Casimir bounds for Cr₇Cu₅ as a 12-site fragment of the simple cubic lattice

Sites 1, 2, 3, 4, 9, 11, 12 are Cr³⁺ (s = 3/2); sites 5, 6, 7, 8, 10 are Cu²⁺ (s = 1/2). H = Σ J Sᵢ·Sⱼ over 16 bonds (model values, cm⁻¹):
J = 60 on 5–6, 6–7, 6–8, 6–10
J = 10 on 2–5, 3–6, 4–7, 5–9, 7–11, 8–12, 9–10, 10–11, 10–12
J = 4 on 1–3, 2–3, 3–4
Bound E₀, the lowest of its 524,288 energies, by splitting H into solvable pieces.

Bounds are rounded outwards (lower ones down, upper ones up). Gaps, the slack and its shares come from the printed numbers.

If H is a sum of pieces, E₀ is at least the sum of their lowest eigenvalues. S(A) sums the spins on the sites A, so S(A)² = Σ s(s+1) + 2Σ Sᵢ·Sⱼ. Two such spins of sizes a and b, coupled to c (written a ⊗ b → c), have S(A)·S(B) = [c(c+1) − a(a+1) − b(b+1)]/2. Images are under (2 4)(5 7)(9 11).

Minimizing each bond, E₀ ≥ −3×4×(3/2)×(3/2 + 1) − 9×10×(1/2)×(3/2 + 1) − 4×60×(1/2)×(1/2 + 1) = −337.5. That would need S₃·S(1,2,4,6) = −3×3.75 − 1.25 = −12.5, below its minimum −9.

A star is a site with some of its neighbours. A linear program shares the couplings among stars:
  10 S₆·S(3,5,7,8,10) ≥ −10×(1/2)×(7/2 + 1) = −22.5
  40 S₆·S(5,7,8,10) ≥ −40×(1/2)×(2 + 1) = −60
  10 S₁₀·S(6,9,11,12) ≥ −10×(1/2)×(5 + 1) = −30
  4 S₃·S(1,2,4) ≥ −4×(3/2)×(9/2 + 1) = −33
  10 S₅·S(2,6,9) ≥ −10×(1/2)×(7/2 + 1) = −22.5; likewise S₇·S(4,6,11)
  10 S₈·S(6,12) ≥ −10×(1/2)×(2 + 1) = −15
Pairs in several pieces get their full J: 40 + 2×10 = 60 on 5–6, 6–8, 6–10 (and pairs equivalent by symmetry). So E₀ ≥ −22.5 − 60 − 30 − 33 − 2×22.5 − 15 = −205.5. Bicliques such as S(2,6)·S(3,5) gain nothing.

Any state's mean energy bounds E₀ from above. A collinear state with 3, 5, 7, 8, 10 down satisfies every bond and gives −4×15 − 3×9 − 9×7.5 = −154.5. In a coupled state Sᵢ acts as gᵢS(A) (projection theorem), with g = 1 at first. Joining A to B adds the energy K times the product S(A)·S(B), where K = Σ J gᵢgⱼ over the bonds between them:
  Align S(1,2,4) to 9/2: g = 1/3.
  Align S(5,7,8,10) to 2: g = 1/4.
  Align S(9,11,12) to 9/2: g = 1/3.
  S(5,7,8,10) with S₆, 2 ⊗ 1/2 → 3/2: product (3.75 − 6 − 0.75)/2 = −1.5, K = 4×60×(1/4) = 60, energy −90; g scales by (6 − 1.5)/3.75 = 6/5 and −1/5.
  S(1,2,4) with S₃, 9/2 ⊗ 3/2 → 3: product (12 − 24.75 − 3.75)/2 = −8.25, K = 3×4×(1/3) = 4, energy −33; g scales by (24.75 − 8.25)/12 = 11/8 and −3/8.
  S(1,2,3,4) with S(9,11,12), 3 ⊗ 9/2 → 15/2: product (63.75 − 12 − 24.75)/2 = 13.5, K = 0, energy 0; g scales by (12 + 13.5)/63.75 = 2/5 and 3/5.
  S(1,2,3,4,9,11,12) with S(5,6,7,8,10), 15/2 ⊗ 3/2 → 6: product (42 − 63.75 − 3.75)/2 = −12.75, K = 2×10×(11/60)×(3/10) + 10×(−1/5)×(−3/20) + 6×10×(1/5)×(3/10) = 5, energy −63.75.
So E₀ ≤ −90 − 33 − 63.75 = −186.75, with S = 6.

method | certified E₀ | relative gap to −194.74
16 bonds | ≥ −337.50 | 73%
+ 62 stars | ≥ −205.50 | 5.5%
+ 5 bicliques | ≥ −205.50 | 5.5%
+ mixtures of S(A)², S(B)², S(A)·S(B) on pairs, ≤ 6 connected sites, stars or bicliques (1 s) | ≥ −205.50 | 5.5%
SDP, ⟨O†O⟩ ≥ 0 for O linear in the spins (42 moments, <0.1 s) | ≥ −375.94 | 93%
SDP, O quadratic (1059 moments, 1 s) | ≥ −195.82 | 0.55%
collinear | ≤ −154.50 | 21%
coupled | ≤ −186.75 | 4.1%
matrix-product state (80 multiplets kept, S = 6, 1 s) | ≤ −194.74 | 0

Uncertified ⟨Sᵢ·Sⱼ⟩, averaged over images, in the matrix-product state (coupled state in brackets): −2.74 (−2.75) on 1–3, −2.68 (−2.75) on 2–3, −0.86 (−0.70) on 2–5, −0.59 (−0.38) on 3–6, −0.35 (−0.38) on 5–6, −0.90 (−0.77) on 5–9, −0.38 (−0.38) on 6–8, −0.34 (−0.38) on 6–10, −0.99 (−0.77) on 8–12, −0.85 (−0.77) on 9–10, −0.86 (−0.77) on 10–12. The last split's slack, −194.74 + 205.5 = 10.76, divides among its pieces by how far their means in that state (from unrounded correlations) exceed their minima:
piece | mean | minimum | share with images
40 S₆·S(5,7,8,10) | −57.2 | −60 | 26%
10 S₅·S(2,6,9) | −21.2 | −22.5 | 24%
10 S₆·S(3,5,7,8,10) | −20.17 | −22.5 | 22%
10 S₈·S(6,12) | −13.66 | −15 | 12%
10 S₁₀·S(6,9,11,12) | −28.93 | −30 | 10%
4 S₃·S(1,2,4) | −32.39 | −33 | 6%